Squares of differential operators for a quartic dispersion

(a) On the line, with p = −i d/dx, let H = p⁴ + 3p² + 2x⁴ − x². Enclose E₀, the infimum of ⟨H⟩.
(b) As in (a), with H = p⁴ + 6p² + 2x⁴ − x².

Bounds are rounded outwards (lower ones down, upper ones up). Gaps and percentages come from the rounded numbers as printed.

(a) H is real, so take ψ real. Products are reduced by parts: ∫fψψ′ = −½∫f′ψ², ∫fψ′ψ″ = −½∫f′ψ′² and ∫fψψ″ = ∫(½f″ψ² − fψ′²).

The squares
  ‖ψ″ + (2/5)ψ‖² = ⟨p⁴ − (4/5)p² + 4/25⟩
  2‖x²ψ − (7/10)ψ‖² = ⟨2x⁴ − (14/5)x² + 49/50⟩
  (19/5)‖ψ′ + (13/19)xψ‖² = ⟨(19/5)p² + (169/95)x² − 13/5⟩
  (2/95)‖xψ‖² = ⟨(2/95)x²⟩
add up to ⟨H − 73/50⟩, so E₀ ≥ 73/50 = 1.46.

Mixing xψ′ into the squares does better:
  ‖ψ″ + (7/5)x²ψ + (33/20)xψ′ + (11/20)ψ‖² = ⟨p⁴ − (31/400)px²p − (11/4)p² + (49/25)x⁴ − (539/100)x² + 439/200⟩
  (1/25)‖x²ψ + xψ′ − (7/4)ψ‖² = ⟨(1/25)px²p + (1/25)x⁴ − (13/50)x² + 77/400⟩
  (3/80)‖xψ′ + (1/3)ψ‖² = ⟨(3/80)px²p − 1/120⟩
  (23/4)‖ψ′ + (103/115)xψ‖² = ⟨(23/4)p² + (10609/2300)x² − 103/20⟩
  (43/1150)‖xψ‖² = ⟨(43/1150)x²⟩
These add up to ⟨H − 133/48⟩, so E₀ ≥ 133/48 > 2.770.

The state e^(−x²/2) has ⟨p⁴⟩ = 3/4, ⟨p²⟩ = 1/2, ⟨x⁴⟩ = 3/4 and ⟨x²⟩ = 1/2, so E₀ ≤ 3/4 + 3/2 + 3/2 − 1/2 = 13/4 = 3.25.

The state (1 + x²/2)e^(−3x²/4) has ⟨p⁴⟩ = 171/272, ⟨p²⟩ = 31/68, ⟨x⁴⟩ = 131/153 and ⟨x²⟩ = 29/51, so E₀ ≤ 171/272 + 93/68 + 262/153 − 29/51 = 7687/2448 < 3.141.

So 2.770 ≤ E₀ ≤ 3.141, a gap of 12% of the height above the least value of H's Weyl symbol (3.21). Numerically (uncertified) E₀ ≈ 3.0813. On the same scale the lower bounds 1.460 and 2.770 miss it by 51% and 9.7%, and the upper bounds 3.250 and 3.141 by 5.3% and 1.9%.

(b) The squares
  ‖ψ″ + (1/4)ψ‖² = ⟨p⁴ − (1/2)p² + 1/16⟩
  2‖x²ψ − (7/8)ψ‖² = ⟨2x⁴ − (7/2)x² + 49/32⟩
  (13/2)‖ψ′ + (8/13)xψ‖² = ⟨(13/2)p² + (32/13)x² − 4⟩
  (1/26)‖xψ‖² = ⟨(1/26)x²⟩
add up to ⟨H − 77/32⟩, so E₀ ≥ 77/32 > 2.40.

Mixing xψ′ into the squares does better:
  ‖ψ″ + (7/5)x²ψ + (33/20)xψ′ + (7/20)ψ‖² = ⟨p⁴ − (31/400)px²p − (47/20)p² + (49/25)x⁴ − (119/20)x² + 469/200⟩
  (1/25)‖x²ψ + xψ′ − ψ‖² = ⟨(1/25)px²p + (1/25)x⁴ − (1/5)x² + 2/25⟩
  (3/80)‖xψ′ + (1/3)ψ‖² = ⟨(3/80)px²p − 1/120⟩
  (167/20)‖ψ′ + (131/167)xψ‖² = ⟨(167/20)p² + (17161/3340)x² − 131/20⟩
  (2/167)‖xψ‖² = ⟨(2/167)x²⟩
These add up to ⟨H − 62/15⟩, so E₀ ≥ 62/15 > 4.13.

The state e^(−3x²/8) has ⟨p⁴⟩ = 27/64, ⟨p²⟩ = 3/8, ⟨x⁴⟩ = 4/3 and ⟨x²⟩ = 2/3, so E₀ ≤ 27/64 + 9/4 + 8/3 − 2/3 = 299/64 < 4.68.

The state (1 + x²/3)e^(−2x²/3) has ⟨p⁴⟩ = 140/249, ⟨p²⟩ = 110/249, ⟨x⁴⟩ = 4833/5312 and ⟨x²⟩ = 381/664, so E₀ ≤ 140/249 + 220/83 + 4833/2656 − 381/664 = 35527/7968 < 4.46.

So 4.13 ≤ E₀ ≤ 4.46, a gap of 7.3% of the height above the least value of H's Weyl symbol (4.53). Numerically (uncertified) E₀ ≈ 4.407. On the same scale the lower bounds 2.40 and 4.13 miss it by 44% and 6.1%, and the upper bounds 4.68 and 4.46 by 6.0% and 1.2%.